The order of the low levels of Li₃He⁹⁺ (line, R = 1 bohr)

Two electrons move in the continuum around fixed nuclei: Li(1), Li(2), He and Li(3) lie on a line in that order, with spacing R, where R = 1. In atomic units Ĥ = h₁ + h₂ + 1/r₁₂, with h = −∇²/2 − 3/r_Li(1) − 3/r_Li(2) − 2/r_He − 3/r_Li(3). Energies omit the nuclear repulsion, 2·6/1 + 9/1 + 6/2 + 9/2 + 9/3 = 31.5. The point group is C∞v, of whose rotations about the z axis only multiples of 45° are used to sort the states. Levels are numbered 1¹Σ⁺, 2¹Σ⁺, … in each sector. How much of their order can be proved?

Bounds are rounded outwards (lower ones down, upper ones up). Gaps come from the printed numbers.

The states of h below −2.97 are counted by the eigenvalues above 1 of its Birman–Schwinger kernel. Expanding that in 2024 Sturmians, with a bound on the rest, shows that eigenvalue number 25 is at most 0.979, so there are only 24: 10×σ + 5×π + 2×δ. Gaussian orbitals |i⟩ approximate those, and π + 2×σ more allow for correlation. Bounds on their residuals prove h ≥ Σ eᵢ|i⟩⟨i| − 2.97(1 − P), where P projects on all 28. These are the main ones used below, with their radius about the centre of charge, their mean inverse distance from each kind of centre (which shows where they sit) and their e:

orbital | √⟨r²⟩ | ⟨1/r_Li(1)⟩ | ⟨1/r_Li(2)⟩ | ⟨1/r_He⟩ | ⟨1/r_Li(3)⟩ | e
1σ | 0.831 | 1.26 | 2.73 | 1.04 | 0.51 | −11.221
2σ | 1.30 | 0.96 | 0.80 | 1.52 | 1.75 | −9.608
3σ | 1.43 | 2.05 | 1.22 | 0.78 | 1.18 | −8.932
4σ | 1.24 | 0.81 | 1.21 | 1.77 | 1.53 | −7.443

Without repulsion a configuration has its bare energy, the sum of its e. A state with an electron outside P is only known to lie above −11.221 − 2.97 = −14.191, a ceiling on every bound from these orbitals. Bazley's projection restores part of the repulsion: by Cauchy–Schwarz, 1/r₁₂ is at least the operator that is (Q r₁₂ Q)⁻¹ on a set Q of configurations and 0 elsewhere, so that replacement lowers every level. Here Q holds all 784 products, and the true Ĥ in the same space gives upper bounds (51 s). Each gap is relative to the level's distance below the one-electron ion at −11.214.

level | leading configuration (uncertified) | its bare energy | lower | upper | gap
1¹Σ⁺ | (1σ)² 92% | −11.221 − 11.221 = −22.442 | −21.042 | −20.912 | 1.3%
1³Σ⁺ | 1σ 2σ 96% | −11.221 − 9.608 = −20.829 | −20.196 | −20.175 | 0.23%
2¹Σ⁺ | 1σ 2σ 88% | −11.221 − 9.608 = −20.829 | −20.055 | −20.003 | 0.59%
2³Σ⁺ | 1σ 3σ 96% | −11.221 − 8.932 = −20.153 | −19.366 | −19.324 | 0.52%
3¹Σ⁺ | 1σ 3σ 80% | −11.221 − 8.932 = −20.153 | −19.029 | −18.890 | 1.8%
4¹Σ⁺ | (2σ)² 71% | −9.608 − 9.608 = −19.216 | −18.338 | −18.274 | 0.91%
3³Σ⁺ | 2σ 3σ 98% | −9.608 − 8.932 = −18.540 | −18.037 | −18.012 | 0.37%
4³Σ⁺ | 1σ 4σ 98% | −11.221 − 7.443 = −18.664 | −17.894 | −17.844 | 0.75%
5¹Σ⁺ | 1σ 4σ 67% | −11.221 − 7.443 = −18.664 | −17.713 | −17.570 | 2.2%

The same calculation puts every other level at −17.375 or above, so exactly 5·1 + 4·3 = 17 states lie lower, counting each level's spin and spatial degeneracy. The proved order is 1¹Σ⁺ < 1³Σ⁺ < 2¹Σ⁺ < 2³Σ⁺ < 3¹Σ⁺ < 4¹Σ⁺ < 3³Σ⁺ < 4³Σ⁺ < 5¹Σ⁺. Repulsion puts 3³Σ⁺ below 5¹Σ⁺, although 2σ 3σ starts 0.124 above 1σ 4σ.

Separate Temple–Lehmann bounds with correlated Gaussians narrow 1¹Σ⁺ to [−20.92531, −20.92334], 1³Σ⁺ to [−20.17792, −20.17598], 2³Σ⁺ to [−19.3311, −19.3266], 3³Σ⁺ to [−18.024, −18.013] and 4³Σ⁺ to [−17.862, −17.848].

Where one configuration makes up at least half of both a triplet and a singlet of the same symmetry, the best of these enclosures test Hund's rule. The means are those of the pure configuration in each spin:

configuration | levels | ⟨r₁₂⟩ | ⟨1/r₁₂⟩ | singlet − triplet | lower level
1σ 2σ | 1³Σ⁺, 2¹Σ⁺ | 1.71, 1.46 | 0.683, 0.936 | [0.12098, 0.17492] | triplet
1σ 3σ | 2³Σ⁺, 3¹Σ⁺ | 1.45, 1.26 | 0.814, 1.29 | [0.2976, 0.4411] | triplet
1σ 4σ | 4³Σ⁺, 5¹Σ⁺ | 1.51, 1.45 | 0.809, 1.12 | [0.135, 0.292] | triplet